Ground-state bootstrap of two planar rotors with dipole-like coupling

The angles φⱼ have period 2π, and nⱼ = −i ∂/∂φⱼ has no cut-off. H = n₁² + 0.5n₂² + V, with
  V = −6 cos φ₁ − 6 cos φ₂ − 4.5 cos(φ₁ + φ₂) − 1.5 cos(φ₁ − φ₂).
Bound the ground energy E₀ on both sides.

Bounds, including derived ones, are rounded outwards (lower ones down, upper ones up). Gaps and growth factors come from the printed numbers.

The ground state is invariant under (φ₁, φ₂) → (−φ₁, −φ₂). For an angle θ, write i[H, θ] = 2κm with [θ, m] = i, and V′ = i[m, V]. The stationarity of m sin tθ is the recursion 2κt⟨m cos tθ m⟩ = ⟨V′ sin tθ⟩ − ½κt³⟨cos tθ⟩. For instance, at t = 1:
  θ = φ₁ + φ₂: κ = 1.5, m = (2n₁ + n₂)/3, V′ = 4 sin φ₁ + 2 sin φ₂ + 4.5 sin(φ₁ + φ₂) + 0.5 sin(φ₁ − φ₂)
    ⟨m cos θ m⟩ = (9 + 4⟨cos φ₁⟩ + 8⟨cos φ₂⟩ − ⟨cos 2φ₁⟩ − 3⟨cos(φ₁ + φ₂)⟩ + ⟨cos 2φ₂⟩ − 8⟨cos(2φ₁ + φ₂)⟩ − 4⟨cos(φ₁ + 2φ₂)⟩ − 9⟨cos(2φ₁ + 2φ₂)⟩)/12
  θ = φ₁: κ = 1, m = n₁, V′ = 6 sin φ₁ + 4.5 sin(φ₁ + φ₂) + 1.5 sin(φ₁ − φ₂)
    ⟨m cos θ m⟩ = 1.5 − 0.25⟨cos φ₁⟩ + 1.5⟨cos φ₂⟩ − 1.5⟨cos 2φ₁⟩ − 1.125⟨cos(2φ₁ + φ₂)⟩ − 0.375⟨cos(2φ₁ − φ₂)⟩
  θ = φ₁ − φ₂: κ = 1.5, m = (2n₁ − n₂)/3, V′ = 4 sin φ₁ − 2 sin φ₂ + 1.5 sin(φ₁ + φ₂) + 1.5 sin(φ₁ − φ₂)
    ⟨m cos θ m⟩ = (3 + 4⟨cos φ₁⟩ + 8⟨cos φ₂⟩ − 3⟨cos 2φ₁⟩ − 3⟨cos(φ₁ − φ₂)⟩ + 3⟨cos 2φ₂⟩ − 8⟨cos(2φ₁ − φ₂)⟩ − 4⟨cos(φ₁ − 2φ₂)⟩ − 3⟨cos(2φ₁ − 2φ₂)⟩)/12

For a real periodic F, H is the local energy ε = (H exp F)/exp F plus a positive form in the operators ∂ⱼ − ∂ⱼF. Take
  F = 1.8 cos φ₁ + 2.7 cos φ₂ + 0.4 cos(φ₁ + φ₂) + 0.1 cos(φ₁ − φ₂)
  ∂₁F = −1.8 sin φ₁ − 0.4 sin(φ₁ + φ₂) − 0.1 sin(φ₁ − φ₂)
  ∂₂F = −2.7 sin φ₂ − 0.4 sin(φ₁ + φ₂) + 0.1 sin(φ₁ − φ₂)
  ε = −3.57 − 4.875 cos φ₁ − 5.55 cos φ₂ + 1.64 cos 2φ₁ − 3.9 cos(φ₁ + φ₂) − 1.35 cos(φ₁ − φ₂) + 1.8025 cos 2φ₂ + 0.72 cos(2φ₁ + φ₂) + 0.18 cos(2φ₁ − φ₂) + 0.54 cos(φ₁ + 2φ₂) + 0.135 cos(φ₁ − 2φ₂) + 0.12 cos(2φ₁ + 2φ₂) + 0.0075 cos(2φ₁ − 2φ₂)
A sum of squares proves ε ≥ −14.26, so E₀ ≥ −14.26. With more harmonics,
  F = 2.33 cos φ₁ + 3.55 cos φ₂ − 0.14 cos 2φ₁ + 0.46 cos(φ₁ + φ₂) + 0.11 cos(φ₁ − φ₂) − 0.21 cos 2φ₂
  ε = −6.11615 − 4.02935 cos φ₁ − 4.8076 cos φ₂ + 2.17975 cos 2φ₁ − 3.7561 cos(φ₁ + φ₂) − 1.1096 cos(φ₁ − φ₂) + 2.705325 cos 2φ₂ − 0.6524 cos 3φ₁ + 1.0718 cos(2φ₁ + φ₂) + 0.2563 cos(2φ₁ − φ₂) + 0.8165 cos(φ₁ + 2φ₂) + 0.19525 cos(φ₁ − 2φ₂) − 0.7455 cos 3φ₂ + 0.0392 cos 4φ₁ − 0.1288 cos(3φ₁ + φ₂) − 0.0308 cos(3φ₁ − φ₂) + 0.1587 cos(2φ₁ + 2φ₂) + 0.009075 cos(2φ₁ − 2φ₂) − 0.0966 cos(φ₁ + 3φ₂) − 0.0231 cos(φ₁ − 3φ₂) + 0.0441 cos 4φ₂
Now ε ≥ −14.051, so E₀ ≥ −14.051.

At level L, an operator O combines products of up to L of V's exponentials, and of up to L − 1 with one nⱼ. Every state has ⟨O†O⟩ ≥ 0, and the ground state is stationary and has ⟨O†[H, O]⟩ ≥ 0 too. The least and greatest ⟨H⟩ that they allow bound E₀, by exactly checked semidefinite duals. The gap is from the lower bound to the best trial energy, relative to the zero-point energy, E₀ − min V ≈ 4.01.

L | operators | lower, from ⟨O†O⟩ alone | lower | upper | gap | seconds
1 | 11 | −14.17 | −14.16 | none | 0.043 | 0.08
2 | 43 | −13.9918 | −13.98891 | −13.86 | 3.7×10⁻⁵ | 0.6
3 | 99 | −13.98894 | −13.9887625 | −13.98814 | 5.7×10⁻⁷ | 8

Trial states give E₀ ≤ −13.959 (a product state) and E₀ ≤ −13.9887602 (all |nⱼ| ≤ 15). With constraints left out at level 2:

restriction | lower | distance from the best trial energy grows by
only multiples of one term's angle | −13.98908 | ×2.1
⟨O†[H, O]⟩ ≥ 0 only at level 1, stationarity kept | −13.9914 | ×18
no new operator uses φ₁ + φ₂ | −13.98912 | ×2.4
no new operator uses φ₁ − φ₂ | −13.98916 | ×2.7
no new operator uses φ₂ | −13.98921 | ×3.0

The constraints bound other means too. The last two columns are uncertified.

mean of | certified at level 2, with ⟨H⟩ ≤ the trial energy | an optimum of ⟨O†O⟩ ≥ 0 at level 1 | product state
cos(φ₁ − φ₂) | [0.80709, 0.80716] | 0.81 | 0.83
cos(φ₁ + φ₂) | [0.84559, 0.84566] | 0.85 | 0.83
cos φ₁ | [0.89388, 0.89395] | 0.89 | 0.90
cos φ₂ | [0.92397, 0.92401] | 0.92 | 0.93
n₁² | [1.13136, 1.13202] | 1.01 | 1.14
n₁n₂ | [0.16715, 0.16726] | 0.14 | 0 within 10⁻⁴
n₂² | [1.60591, 1.60627] | 1.49 | 1.62

O = 0.3 sin φ₁ − sin φ₂ − 0.1 sin(φ₁ − φ₂) has zero mean, ⟨O[H, O]⟩ ≤ 0.397 and ⟨O²⟩ ≥ 0.128, so E₁ − E₀ ≤ 3.102 (diagonalization gives 3.057). The harmonic approximation min V + ½Σω, with min V ≈ −18 and ω ≈ 3.26, 5.03, gives −13.855, which is provably too high.